Order of two Bloch levels at Γ in a tetragonal lattice with space group P4nc

A particle in the infinite continuum has H = −∇² + V, with

V = C₁ + 0.5 C₂ − 0.8 C₃ − 0.4 C₄
C₁ = cos x cos y
C₂ = cos x cos z + cos y cos z
C₃ = sin 2x sin y − sin x sin 2y
C₄ = sin 2z

The coordinates are the phases bᵢ·r of the cell's reciprocal basis, so ∇² = ∂x² + ∂y² + 1.5∂z², with energies in units of ħ²b₁²/2m. Reciprocal vectors G = (h, j, l) have integer entries, and |G|² = h² + j² + 1.5l².

At Bloch vector k = (0, 0, 0), sector A is even under (x, y, z) → (−x + π, y + π, z + π), and odd under (x + π, −y + π, z + π). Sector B is even under (−y + π, −x + π, z + π), and odd under (−x + π, y + π, z + π). Bound their lowest levels, E_A and E_B, and Δ = E_B − E_A.

Bounds are rounded outwards (lower ones down, upper ones up). Percentages, and bounds on Δ for this V, come from the printed numbers.

Term by term V ≥ −(1×1 + 0.5×2 + 0.8×2 + 0.4×1) = −4, and subdividing the cell proves V ≥ v = −2.06.

Sector A has symmetrized waves of kinetic energy 1, 2, 2.5, …, of which 17 are needed.

function | kinetic energy t | mean square
f₁ = sin x | 1 | 1/2
f₂ = cos x sin y | 2 | 1/4
f₃ = sin y cos z | 2.5 | 1/4
f₄ = sin x cos y cos z | 3.5 | 1/8
f₅ = sin 2y | 4 | 1/2
f₆ = sin 2x cos y | 5 | 1/4
f₇ = sin x cos 2y | 5 | 1/4
f₈ = sin 2x cos z | 5.5 | 1/4
f₉ = cos 2x sin y cos z | 6.5 | 1/8
f₁₀ = cos x sin 2y cos z | 6.5 | 1/8
f₁₁ = sin x sin 2z | 7 | 1/4
f₁₂ = cos 2x sin 2y | 8 | 1/4
f₁₃ = cos x sin y sin 2z | 8 | 1/8
f₁₄ = sin 3x | 9 | 1/2
f₁₅ = cos 3x sin y | 10 | 1/4
f₁₆ = sin 3x cos 2y | 13 | 1/4
f₁₇ = sin 2x cos 3y | 13 | 1/4

C₁f₁ = (1/2) f₆
C₂f₁ = f₄ + (1/2) f₈
C₃f₁ = (1/2) f₂ − (1/2) f₅ + (1/2) f₁₂ − (1/2) f₁₅
C₄f₁ = f₁₁
Vf₁ = −0.4 f₂ + 0.5 f₄ + 0.4 f₅ + 0.5 f₆ + 0.25 f₈ − 0.4 f₁₁ − 0.4 f₁₂ + 0.4 f₁₅
C₁f₂ = (1/4) f₅ + (1/4) f₁₂
C₂f₂ = (1/2) f₃ + (1/2) f₉ + (1/2) f₁₀
C₃f₂ = (1/4) f₁ − (1/4) f₆ − (1/4) f₇ + (1/4) f₁₄ − (1/4) f₁₆ + (1/4) f₁₇
C₄f₂ = f₁₃
Vf₂ = −0.2 f₁ + 0.25 f₃ + 0.25 f₅ + 0.2 f₆ + 0.2 f₇ + 0.25 f₉ + 0.25 f₁₀ + 0.25 f₁₂ − 0.4 f₁₃ − 0.2 f₁₄ + 0.2 f₁₆ − 0.2 f₁₇

So f₁ has energy θ = 1, and squared couplings (after normalization) w₂ = 0.4²/2 = 0.08, w₄ = 0.5²/4 = 0.0625, w₅ = 0.4² = 0.16, w₆ = 0.5²/2 = 0.125, w₈ = 0.25²/2 = 0.03125, w₁₁ = 0.4²/2 = 0.08, w₁₂ = 0.4²/2 = 0.08 and w₁₅ = 0.4²/2 = 0.08. Orthogonal to f₁ and f₂, H ≥ t + v ≥ 2.5 − 2.06 = 0.44. So E = 0.37 is a lower bound if the Schur complement of H − E on f₁ and f₂ is nonnegative. Each other function lowers that by at most the product of its couplings over t + v − E, which leaves 1/2 × [[a, b], [b, c]], with
a = 0.63 − 0.0625/1.07 − 0.16/1.57 − 0.125/2.57 − 0.03125/3.07 − 0.08/4.57 − 0.08/5.57 − 0.08/7.57 ≥ 0.368
c = 0.815 − 0.03125/0.07 − 0.0625/1.57 − 0.04/2.57 − 0.03125/4.07 − 0.07125/5.57 − 0.04/6.57 − 0.04/10.57 ≥ 0.282
|b| = |−0.2 − 0.1/1.57 − 0.05/2.57 + 0.05/5.57| ≤ 0.275
As a > 0 and ac ≥ b², E_A ≥ 0.37. From above, f₁ + u f₂ has energy (1 − 0.4 u + u²)/(1 + 0.5 u²), and u = 0.37 gives E_A ≤ 0.93.

Sector B starts at t = 1, 2, 5, …, of which eleven are needed.

function | t | mean square
g₁ = cos x − cos y | 1 | 1
g₂ = sin x sin y | 2 | 1/4
g₃ = cos 2x cos y − cos x cos 2y | 5 | 1/2
g₄ = cos 2x cos z − cos 2y cos z | 5.5 | 1/2
g₅ = sin 2x sin y cos z + sin x sin 2y cos z | 6.5 | 1/4
g₆ = cos x sin 2z − cos y sin 2z | 7 | 1/2
g₇ = sin 2x sin 2y | 8 | 1/4
g₈ = sin x sin y sin 2z | 8 | 1/8
g₉ = cos 3x − cos 3y | 9 | 1
g₁₀ = sin 3x sin y + sin x sin 3y | 10 | 1/2
g₁₁ = cos 3x cos 2y − cos 2x cos 3y | 13 | 1/2

C₁g₁ = −(1/2) g₁ + (1/2) g₃
C₂g₁ = (1/2) g₄
C₃g₁ = g₂ − g₇ + (1/2) g₁₀
C₄g₁ = g₆
Vg₁ = −0.5 g₁ − 0.8 g₂ + 0.5 g₃ + 0.25 g₄ − 0.4 g₆ + 0.8 g₇ − 0.4 g₁₀
C₁g₂ = (1/4) g₇
C₂g₂ = (1/2) g₅
C₃g₂ = (1/4) g₁ + (1/4) g₃ − (1/4) g₉ + (1/4) g₁₁
C₄g₂ = g₈
Vg₂ = −0.2 g₁ − 0.2 g₃ + 0.25 g₅ + 0.25 g₇ − 0.4 g₈ + 0.2 g₉ − 0.2 g₁₁

Here θ = 1 − 0.5 = 0.5, and w₂ = 0.8²/4 = 0.16, w₃ = 0.5²/2 = 0.125, w₄ = 0.25²/2 = 0.03125, w₆ = 0.4²/2 = 0.08, w₇ = 0.8²/4 = 0.16 and w₁₀ = 0.4²/2 = 0.08. Keeping g₁ and g₂, with E = 0.296 below 5 − 2.06:
a = 0.204 − 0.125/2.644 − 0.03125/3.144 − 0.08/4.644 − 0.16/5.644 − 0.08/7.644 ≥ 0.0907
c = 0.426 − 0.02/2.644 − 0.015625/4.144 − 0.035625/5.644 − 0.04/6.644 − 0.02/10.644 ≥ 0.4004
|b| = |−0.2 + 0.05/2.644 − 0.05/5.644| ≤ 0.19
As a > 0 and ac ≥ b², E_B ≥ 0.296. From above, g₁ + u g₂ has energy (0.5 − 0.4 u + 0.5 u²)/(1 + 0.25 u²), and u = 0.5 gives E_B ≤ 0.400.

So far −0.634 ≤ Δ ≤ 0.03, which leaves the order open. Now let P project on a sector's n functions of least kinetic energy, listed above or not. Ritz's upper bound ignores the rest. Schur's lower bound keeps the couplings to them, but lowers V to −2.06 among them. Aronszajn's lowers W = V + 2.06 ≥ 0 to WP(PWP)⁻¹PW, and also bounds the second level, which Temple's inequality needs.

sector | n | Ritz (upper) | Schur | Aronszajn | Temple | (upper − best lower)/splitting | time
A | 1 | 1.00 | −0.15 | −0.10 | no bound | 258% | 4 ms
A | 4 | 0.93 | 0.57 | 0.62 | −0.53 | 73% | 4 ms
A | 9 | 0.790 | 0.740 | 0.742 | 0.537 | 11% | 5 ms
A | 20 | 0.768 | 0.749 | 0.750 | 0.646 | 4.2% | 6 ms
A | 47 | 0.75395 | 0.75349 | 0.75350 | 0.74783 | 0.11% | 11 ms
A | 104 | 0.7535541 | 0.7535495 | 0.7535495 | 0.7534482 | 0.0011% | 31 ms
B | 1 | 0.50 | −0.30 | −0.20 | −4.83 | 164% | 4 ms
B | 3 | 0.383 | 0.309 | 0.313 | 0.133 | 16% | 4 ms
B | 7 | 0.378 | 0.313 | 0.316 | 0.148 | 15% | 4 ms
B | 16 | 0.32807 | 0.32707 | 0.32710 | 0.32100 | 0.23% | 5 ms
B | 37 | 0.327270 | 0.327215 | 0.327215 | 0.326578 | 0.013% | 8 ms
B | 83 | 0.32721984 | 0.32721974 | 0.32721974 | 0.32721781 | 2.3×10⁻⁵% | 19 ms

Hence −0.42633436 ≤ Δ ≤ −0.42632966, and B is lower. Among all the levels at this k (uncertified), E_A is shared by bands 3 and 4 and E_B is band 2.

First-order perturbation theory gives Δ = −0.5. Second order gives 1 − 0.08/1 − 0.0625/2.5 − 0.16/3 − 0.125/4 − 0.03125/4.5 − 0.08/6 − 0.08/7 − 0.08/9 ≈ 0.7698 for A, which is provably too high, by about 3.8% of |Δ|. For B it gives 0.5 − 0.16/1 − 0.125/4 − 0.03125/4.5 − 0.08/6 − 0.16/7 − 0.08/9 ≈ 0.2567, which is provably too low, by about 17% of |Δ|.

With λV in place of V, the two unrounded second-order sums predict Δ ≈ −0.5 λ − 0.0131 λ².

λ | predicted | certified Δ
−1 | 0.487 | [0.381, 0.382]
0.25 | −0.126 | [−0.124, −0.123]
0.5 | −0.253 | [−0.240, −0.239]
1 | −0.513 | [−0.427, −0.426]
2 | −1.05 | [−0.623, −0.622]
4 | −2.21 | [−0.677, −0.676]